Bosons with density-assisted hopping on the diamond lattice at filling 1

Each site of the infinite diamond lattice holds any number of bosons, n = b†b. A site has 4 neighbours.
H = −Σ_⟨ij⟩ K_ij + Σ u_i, with K_ij = b_i†b_j + ½b_i†(n_i + n_j)b_j + h.c. and u = 15n(n − 1).
Bound e, the lowest energy per site at mean density ⟨n⟩ = 1.

Bounds and percentage ranges are rounded outwards (lower ends down, upper ends up). Gaps and other percentages come from the printed numbers.

Anderson's bound writes H as a sum of overlapping cluster Hamiltonians h, each at least its lowest level. Single bonds need no chemical potential here. Each h conserves N = Σ n, so small N can be diagonalized (levels at or near the minimum are rounded down, to certified floors). For the tail of large N, h is bounded by a sum of one-site floors, since K_ij ≤ κ_i + κ_j with κ = ½n + n².
A bond has h = −K₁₂ + ¼(u₁ + u₂). On |1, 1⟩, |2, 0⟩ (symmetrized) it is [0, −3; −3, 15/2]. For N = 0…2 the lowest levels are 0, −1, −1.0524. For whole n the floor is 2.75n² − 4.25n ≥ 3n − 4.5 on each end, so h ≥ 3N − 9, which is at least 0 from N = 3 on. So e ≥ 2 × (−1.0524) ≥ −2.105.

For the star of bonds around a site, let h be 0.68u − 6.65n at the centre, plus the mean of 0.32u − 0.33n − 2K over its 4 neighbours. For N = 0…10 the lowest levels are 0, −6.799, −7.369, −7.788, −8.034, −8.0424, −7.134, −5.812, −4.118, −2.027, 0.528. For whole n the floor is 8.2n² − 17.85n ≥ 2n − 11.65 on the centre and 0.7n² − 1.5325n ≥ 2n − 4.2975 on each of 4 tips, so h ≥ 2N − 28.84, which is at least −6.84 from N = 11 on. The stars add up to H with u replaced by u − 6.98n, so e ≥ 6.98 − 8.0424 ≥ −1.063.

Trial states bound e from above. The best Gutzwiller product of one-site states that was found has probabilities P(0), P(1), … ≈ 0.062, 0.877, 0.060, 0.001, <0.001, … with |⟨b⟩| = 0.57. From its unrounded amplitudes, on-site energy 1.893 and hopping −2.11 give e ≤ −0.217. Products of clusters of 2 sites, holding 1/4 of the bonds, give −0.297. Those of 4 sites, holding 3/8 of the bonds, give −0.341. A pair gas starts from n = 1 everywhere, with energy 0. Exciting a bond to (|2, 0⟩ + |0, 2⟩)/√2 costs Δ = 30, with matrix element τ = 3. Let ψ be the square root of a distribution that excites disjoint bonds with weight y² each, y = 0.094. As ψ ≥ 0 and no off-diagonal element of H is positive, other hops can be dropped, and a bond that is excited with probability w adds at most w(Δ − 2τ/y). The monomer–dimer recursion gives w ≥ 0.008326. With 2 bonds per site that adds at most −0.563, so e ≤ −0.563.

In the table, a cluster's bonds first have equal weights within a class, each with its share of its ends. Then each u, n and bond gets its own weight. The chemical potential is optimized for every entry. Sectors up to the listed N are certified one by one, on symmetric states, which hold the lowest level by Perron–Frobenius. A double star is a bond and every bond that touches it. Gaps from the reweighted bounds to −0.563 are relative to T = 1.06, the size of the retained hopping energy in the pair gas.
clusters | sites | N ≤ | states in the largest sector | e ≥ (equal) | e ≥ (reweighted) | gap | seconds
bonds | 2 | 24 | 13 | −2.105 | −2.105 | 145% | 0.08
stars | 5 | 11 | 121 | −1.148 | −1.063 | 47% | 0.4
hexagons | 6 | 11 | 392 | −1.255 | −1.255 | 65% | 0.3
double stars | 8 | 22 | 44658 | −1.049 | −0.918 | 33% | 35

Once averaged over the lattice's symmetries, a state has the same ⟨n⟩, ⟨u⟩ and ⟨K⟩ throughout each class, and reweighting exploits that. The optimum of the equally weighted double stars has these uncertified averages:
part | averages | its best share of the class's u or K
α: 2 sites of degree 4 | ⟨n⟩ = 1.00, ⟨u⟩ = 1.66 | 0.78
β: 6 sites of degree 1 | ⟨n⟩ = 1.00, ⟨u⟩ = 0.94 | 0.22
1 bond α–α | ⟨K⟩ = 0.91 | 0.29
6 bonds α–β | ⟨K⟩ = 1.25 | 0.71
After reweighting, ⟨u⟩ = 1.45 on sites and ⟨K⟩ = 1.18 on bonds. Leaving the weights of n, of u or of the bonds unoptimized gives −0.959, −1.027 or −0.984. With all weights free, also making equivalent sites agree on every P(n) up to n = 4 gives −0.917. At the reweighted optimum (−0.918) the 8-site cluster has N = 8. Thus −0.917 ≤ e ≤ −0.563, and the Gutzwiller bound is too high by 32% to 67% of T.

With the hopping scaled by s, using reweighted stars:
s | e ≥ | Gutzwiller e ≤ | its largest |⟨b⟩|
1/4 | −0.043 | 0.000 | 0
1/2 | −0.199 | 0.000 | 0
3/4 | −0.519 | 0.000 | 0
5/4 | −1.858 | −0.961 | 0.75
As e is concave in s, the true hopping energy at s = 1 is at least (−1.858 + 0.563)/0.25 = −5.18 and at most (−0.563 + 0.199)/0.5 = −0.728.